¹⁹O in the d5/2–s1/2–d3/2 shell model with a Gaussian force, spin 5/2

¹⁹O is modelled as three neutrons outside an inert ¹⁶O core, in the finite basis of the orbits 0d5/2, 1s1/2 and 0d3/2 at ε = 0, 0.9 and 5.1 MeV. They interact only through the force v exp(−r₁₂²/(0.6 b)²), for oscillator orbitals of length b, with v = −48 MeV in spin singlets and 0 MeV in triplets. Bound E, the lowest of the 10 levels with spin I = 5/2.

Bounds are rounded outwards (lower ones down, upper ones up). Gaps come from the printed numbers.

Diagonal elements of the interaction V, in MeV:
d5/2–d5/2, J = 0, 2, 4: −1.64, −0.44, −0.22
d5/2–s1/2, J = 2, 3: −0.57, 0
d5/2–d3/2, J = 1…4: 0, −0.22, 0, −0.87
s1/2–s1/2, J = 0: −1.35
s1/2–d3/2, J = 1, 2: 0, −0.38
d3/2–d3/2, J = 0, 2: −1.09, −0.25
Between J = 0 pairs in d5/2, s1/2, d3/2, V ≈ [−1.64, −0.53, −1.34; −0.53, −1.35, −0.43; −1.34, −0.43, −1.09].

Average over all determinants of (d5/2)³. Pair counts times means of the unrounded V are 3·(−0.385) for d5/2–d5/2. With Σε = 0, this centroid, taken without regard to spin, is −1.16.

H is the sum over 3 pairs of V + (ε₁ + ε₂)/2, whose lowest eigenvalues are at least −2.163 (J = 0), −0.806 (J = 2), −0.314 (J = 4) and −0.246 (J = 0). So E ≥ 3·(−2.163) ≥ −6.49. By Sasaki's bound one pair state holds at most (3 − 1)/2 = one pair, so filling the multiplets gives E ≥ 1·(−2.163) + 2·(−0.806) ≥ −3.78.

Minimizing ⟨H⟩ over two-body density matrices that obey necessary conditions gives a lower bound. Coupled to good angular momentum, the matrix has 30 entries, with ⟨I²⟩ = 35/4 (which fixes the spin only on average). D, Q and G require ⟨O†O⟩ ≥ 0 for O = aa, a†a† and a†a, and T1 and T2 require ⟨O†O + OO†⟩ ≥ 0 for a†a†a† and a†a†a, in blocks labelled by the rank of O. Where a row's optimum clearly violates a block not yet imposed, one is named.
conditions | blocks, largest size | E ≥ | gap | violated eigenvalue | time
D | 5, 5 | −3.48 | 47% | G(1): −0.18 | 20 ms
DQ | 10, 5 | −3.48 | 47% | G(1): −0.18 | 20 ms
DG | 11, 8 | −2.51 | 15% | T2(1/2): −0.11 | 50 ms
DQG | 16, 8 | −2.51 | 15% | T2(1/2): −0.11 | 50 ms
+T1 | 22, 10 | −2.41 | 12% | T2(1/2): −0.041 | 70 ms
+T2 | 29, 32 | −2.31 | 8.6% | – | 0.2 s
From above, diagonalization (22 states, 7 ms) gives −2.05. So −2.31 ≤ E ≤ −2.05 MeV, with the lower bound from the +T2 row, whose own certificate isn't printed. Gaps to that upper bound are shares of 3.02 MeV, the depth of V's lowest eigenvalue.

In the trial state, the DQG certificate's squares make up its gap of 0.46 MeV (G 95%, D 5%). Of its 6 G blocks, these matter most. Listed, from unrounded values, are the lowest eigenvalue at the DQ optimum, the MeV lost if the block is dropped, its squares' value in the trial state, and the main transitions in its leading square.
block | eigenvalue | loss | value | transitions
(3) | −0.14 | 0.37 | 0.37 | 44% d3/2→d5/2, 29% d3/2→d3/2, 20% d5/2→d5/2
(1) | −0.18 | 0.34 | 0.05 | 72% d3/2→d5/2, 14% d3/2→s1/2, 8% d3/2→d3/2

The orbits' occupations (uncertified), and the number of pairs in the fullest J = 0 state:
optimum | d5/2 | s1/2 | d3/2 | pairs
DQ | 2.52 | 0.36 | 0.12 | 1.42
DQG | 2.79 | 0.16 | 0.05 | 0.96
+T1 | 2.54 | 0.40 | 0.07 | 0.94
+T2 | 2.66 | 0.30 | 0.05 | 0.85
diagonalization | 2.87 | 0.10 | 0.03 | 0.68

With ⟨H⟩ ≤ −2.05 added, the last rung proves that the lowest state has, on average, 2.27 to 2.98 nucleons in d5/2, 0.00 to 0.68 in s1/2 and 0.00 to 0.19 in d3/2.